Three spinless fermions in a triple well, in one dimension

Three spinless fermions (ħ = m = 1) move in the continuum on the whole line, in the potential v(x) = −6 exp(−(x + 2.5)²) − 7 exp(−x²) − 6 exp(−(x − 2.5)²). They have the Gaussian repulsion w(r) = exp(−4r²). E is the lowest level, and E′ the second level.

Bounds, including those on v, orbital energies and Onsager's cost, are rounded outwards (lower ones down, upper ones up). Gaps come from the printed numbers.

Cutting the line at ±6 with Neumann conditions can only lower E, and v ≥ −0.001 outside. With one, two or three particles out there, their repulsion dropped and the rest bounded as below, the energy is at least −9.968 − 0.001 = −9.969, −5.431 − 2 × 0.001 = −5.433 or −3 × 0.001 = −0.003. So a lower bound for |x| < 6 holds on the whole line, up to −9.969.

Inside the cuts, orbitals 1 to 5 have energies of at least −5.43009, −4.54021, −4.52072, −2.91457, −2.13733. Dropping w gives E ≥ −5.43009 − 4.54021 − 4.52072 = −14.49102.

Onsager: w is positive definite, so the three particles with countercharges 0.6, 0.6 and 0.6 at −2.5, 0 and 2.5 have energy ≥ 0, self-terms included. In place of their repulsion, v gains 0.6w(|x + 2.5|) + 0.6w(|x|) + 0.6w(|x − 2.5|), at a cost of ½(3 + 0.6² + 0.6² + 0.6²)w(0) + 0.72w(2.5) + 0.36w(5) ≤ 2.041. The new levels inside the cuts give E ≥ −5.055 − 4.179 − 4.147 − 2.041 = −15.422, worse than dropping w.

A preliminary trial state gives E ≤ −14.48. Bazley's inequality w ≥ P[P(w + c)⁻¹P]⁻¹P − c holds for any projection P and shift c > 0. If P keeps the orbital products with energy under the cutoff −14.48 + 3c, all others stay at or above −14.48, and a finite matrix gives the bound. Projected singly, the pairs in the orbitals (1,2,3), even or odd under exchange, would trade means for harmonic means:
pair | number | ⟨w⟩ | 1/⟨1/(w + 0.5)⟩ − 0.5
(1,2) odd | 1 | 0.0063 − 0.0038 ≈ 0.0025 | 0.0016
(1,3) odd | 1 | 0.0097 − 0.0080 ≈ 0.0017 | 0.0011
(2,3) odd | 1 | 0.2408 − 0.2407 ≈ 0.0001 | 0.0001
First order is about −14.49102 + 0.0025 + 0.0017 + 0.0001 ≈ −14.4867. The cutoff −12.98 keeps one state and gives −14.489. The best trial state's main configurations in the first eight orbitals have these uncertified weights.
orbitals | energy | in that matrix's lowest state | in the best trial state
(1,2,3) | −5.43009 − 4.54021 − 4.52072 = −14.49102 | 1.0000 | 0.9999
all others | – | under 0.0005 | 0.0001

Rayleigh–Ritz with walls at ±6 gives upper bounds, and gaps are relative to w's effect, 0.00410.
c | cutoff | Neumann states | lower | upper | gap | time
0.5 | −12.98 | 1 | −14.4882 | −14.4867 | 37% | 20 ms
0.7 | −12.38 | 3 | −14.4879 | −14.4867 | 29% | 20 ms
1 | −11.48 | 8 | −14.48760 | −14.48680 | 20% | 20 ms
2 | −8.48 | 32 | −14.48725 | −14.48684 | 10% | 30 ms
3 | −5.48 | 98 | −14.48710 | −14.48687 | 5.6% | 40 ms
5 | 0.52 | 357 | −14.486980 | −14.486904 | 1.9% | 80 ms
10 | 15.52 | 1554 | −14.4869296 | −14.4869208 | 0.21% | 1.3 s
At the fixed cutoff 0.52, c = 0.25 gives −14.487635, c = 2.5 gives −14.487043, c = 5 gives −14.486980 and c = 5.5 gives only the omitted states' 0.52 − 3 × 5.5 = −15.98. Altogether −14.4869296 ≤ E ≤ −14.4869208.

The same method encloses the other states.
state | bound without w (inside the cuts) | main orbitals and weight | lower | upper | minus E
second level | −12.88487 | (1,2,4), over 99% | −12.78624 | −12.78547 | [1.7006808, 1.7014596]
third level | −12.86538 | (1,3,4), over 99% | −12.76503 | −12.76425 | [1.7218908, 1.7226796]

Other repulsions give:
w | E | E′ − E
0.1 exp(−4r²) | [−14.49059, −14.49057] | [1.61607, 1.61613]
0.25 exp(−4r²) | [−14.48996, −14.48994] | [1.63073, 1.63089]
0.5 exp(−4r²) | [−14.48894, −14.48890] | [1.65451, 1.65507]
1.5 exp(−4r²) | [−14.48514, −14.48498] | [1.74228, 1.74624]